A donor in a flat parabolic wire

The confinement has ω_x = 0.5. In effective atomic units and without spin, H = ½p² + 0.125x² − 1/r. Enclose E, the lowest level with odd parity under x → −x and odd parity under y → −y, in the 2D continuum.

Bounds, including intermediate ones, are rounded outwards (lower ones down, upper ones up), and each ε up to which W ≥ 0 is proved is rounded down. Gaps and percentages come from the printed numbers.

Expanded, H = H₀ − 1/r with H₀ = ½p² + 0.125x². Its normal modes have Ω = 0.5 along x, with one quantum of 0.5 for the odd parity, and motion along y is free. So its spectrum in the sector starts at E₀ = 0.75.

Dropping the harmonic terms leaves the Coulomb level n = 5/2, so E ≥ −2/25. Giving 0.2p² to the attraction puts its level n = 5/2 at −0.08/0.4. Then H₀ − 0.2p² starts at 0.75·√0.6 ≥ 0.5809. Together, E ≥ 0.3809. From above, the trial function r² e^(−λr) with n, abs(m) = 5/2, 2 has ⟨H⟩ = 0.5λ² − 0.4λ + 0.65625/λ², and λ = 1.2 gives E ≤ 0.6958.

To prove E ≥ ε, show that H − ε has no negative eigenvalue. For a share t of the kinetic energy, write H − ε = [t(p² + λ²)/2 − 1/r] + W. The bracket is diagonal in the Sturmians, which are Coulomb functions with the common exponent λ and ⟨1/r⟩ = 1. Its entries are tλn − 1, with n = radial nodes + |m| + ½, so only the first few are negative. If W ≥ 0, then W ≥ WP(PWP)⁻¹PW for any projector P (Aronszajn), and with P on a few Sturmians that leaves a finite matrix. For one function φ, with w = ⟨s, Wφ⟩ on each Sturmian s, the determinant changes sign, so that one negative eigenvalue is lifted, if ⟨φ, Wφ⟩ + Σw²/(tλn − 1) < 0. Sturmians left out of a table have w = 0.

Take t = 0.25, λ = 1.3 and ε = 0.438. Then H₀ − 0.125p² starts at 0.75·√0.75 ≥ 0.64951. That is at least ε + tλ²/2 = 0.64925, so W ≥ 0. For the single Sturmian φ with n, abs(m) = 5/2, 2,
  Wφ = [2.4375/r − 1.283 + 0.125x²]φ.
The table has each operator's element between s and φ at λ = 1. By scaling, w is their sum with the weights −1.283/1.3 ≈ −0.98692 and 0.125/1.3³ ≈ 0.056896, plus 2.4375 for s = φ.
s (n, abs(m)) | overlap | x² | w | tλn − 1 | w²/(tλn − 1)
5/2, 2 | 5/2 | 105/8 | 0.7170 | −0.1875 | −2.742
7/2, 2 | −√5/2 | −63√5/8 | 0.1015 | 0.1375 | 0.07493
9/2, 2 | 0 | 21√15/8 | 0.5784 | 0.4625 | 0.7233
9/2, 4 | 0 | 9√105/8 | 0.6559 | 0.4625 | 0.9302
11/2, 2 | 0 | −3√35/8 | −0.1262 | 0.7875 | 0.02022
11/2, 4 | 0 | −3√105/8 | −0.2186 | 0.7875 | 0.06068
The last column and ⟨φ, Wφ⟩ = 0.7170 add up to −0.22 < 0. That lifts the bracket's only negative entry, so E ≥ 0.438.

Now P takes all Sturmians with n ≤ N. The upper bound is Rayleigh–Ritz's in the same shells, with its own λ, and both are checked in interval arithmetic.
N | functions | λ | t | lower | upper | gap/binding | seconds, given λ
5/2 | 1 | 1.3 | 0.25 | 0.438 | 0.70 | 1.2 | 0.009
7/2 | 2 | 1.7 | 0.17 | 0.437 | 0.66 | 0.98 | 0.009
9/2 | 4 | 1.4 | 0.194 | 0.482 | 0.565 | 0.36 | 0.01
13/2 | 9 | 1.4 | 0.18 | 0.498 | 0.535 | 0.16 | 0.009
17/2 | 16 | 2 | 0.099 | 0.511 | 0.5273 | 0.072 | 0.01
23/2 | 30 | 1.5 | 0.15 | 0.5203 | 0.5237 | 0.015 | 0.01
31/2 | 56 | 2 | 0.095 | 0.52213 | 0.52263 | 0.0022 | 0.01
43/2 | 110 | 2 | 0.095 | 0.522473 | 0.5224967 | 1.0e-4 | 0.02
59/2 | 210 | 2 | 0.095 | 0.52249081 | 0.522491383 | 2.5e-6 | 0.07
83/2 | 420 | 2.5 | 0.064 | 0.5224912952 | 0.5224912979 | 1.2e-8 | 0.2
λ and t are only roughly tuned in each row, so a row can do worse than an earlier bound. The binding energy obeys 0.2275087021 ≤ E₀ − E ≤ 0.2275087048, and relative gaps use its lower end. The earlier lower bounds fall short of the best upper one by 265% (free atom), 62% (shared kinetic energy) and 37% (one-function projection). For a host like GaAs (mass 0.067, permittivity 12.5) the energy unit is 11.7 meV, so this level lies about 2.66 meV below E₀.

Keeping only the lowest angular momenta, at N = 43/2 and the same λ, with t searched afresh:
max abs(m) | its weight in ψ at N = 83/2 (uncertified) | lower | upper
2 | 0.7526 | 0.439 | 0.65
4 | 0.1897 | 0.487 | 0.555
6 | 0.0438 | 0.508 | 0.533
8 | 0.0104 | 0.5170 | 0.5260
10 | 0.0026 | 0.5204 | 0.5237

At N = 43/2 and λ = 2, a small t leaves more Sturmians with tλn < 1, and a large t makes W ≥ 0 fail sooner:
t | 1/(tλ) | W ≥ 0 is proved up to ε = | lower
0.01 | 50.0 | 0.7262 | none found
0.02 | 25.0 | 0.7024 | none found
0.05 | 10.0 | 0.6310 | 0.522392
0.095 | 5.26 | 0.5234 | 0.522473
0.19 | 2.63 | 0.2950 | 0.294

The best Ritz function's moments (uncertified), with the first trial's in brackets, are ⟨1/r⟩ ≈ 0.347 (0.480), ⟨x²⟩ ≈ 2.78 (3.65) and ⟨y²⟩ ≈ 10.9 (3.65).

Other levels, bounded the same way:
sector | level | lower | upper | level − E ≥ | ≤
even in x, even in y | 1 | −1.97737 | −1.97736 | −2.49987 | −2.49985
odd in x, even in y | 1 | 0.18372 | 0.18374 | −0.33878 | −0.33875
even in x, odd in y | 1 | −0.07160 | −0.07159 | −0.59410 | −0.59408

The sector's lowest level of H + gx² is concave in g, and its slope is the mean ⟨x²⟩. So the chords between lower bounds at ±g and E ≤ 0.5224912979 enclose that mean.
g | lower at g | lower at −g | mean ≥ | ≤
0.04 | 0.6265902192 | 0.4012892545 | 2.60 | 3.04
0.004 | 0.5335420779 | 0.5112746048 | 2.762 | 2.805
0.0004 | 0.5236037139 | 0.5213772180 | 2.7810 | 2.7852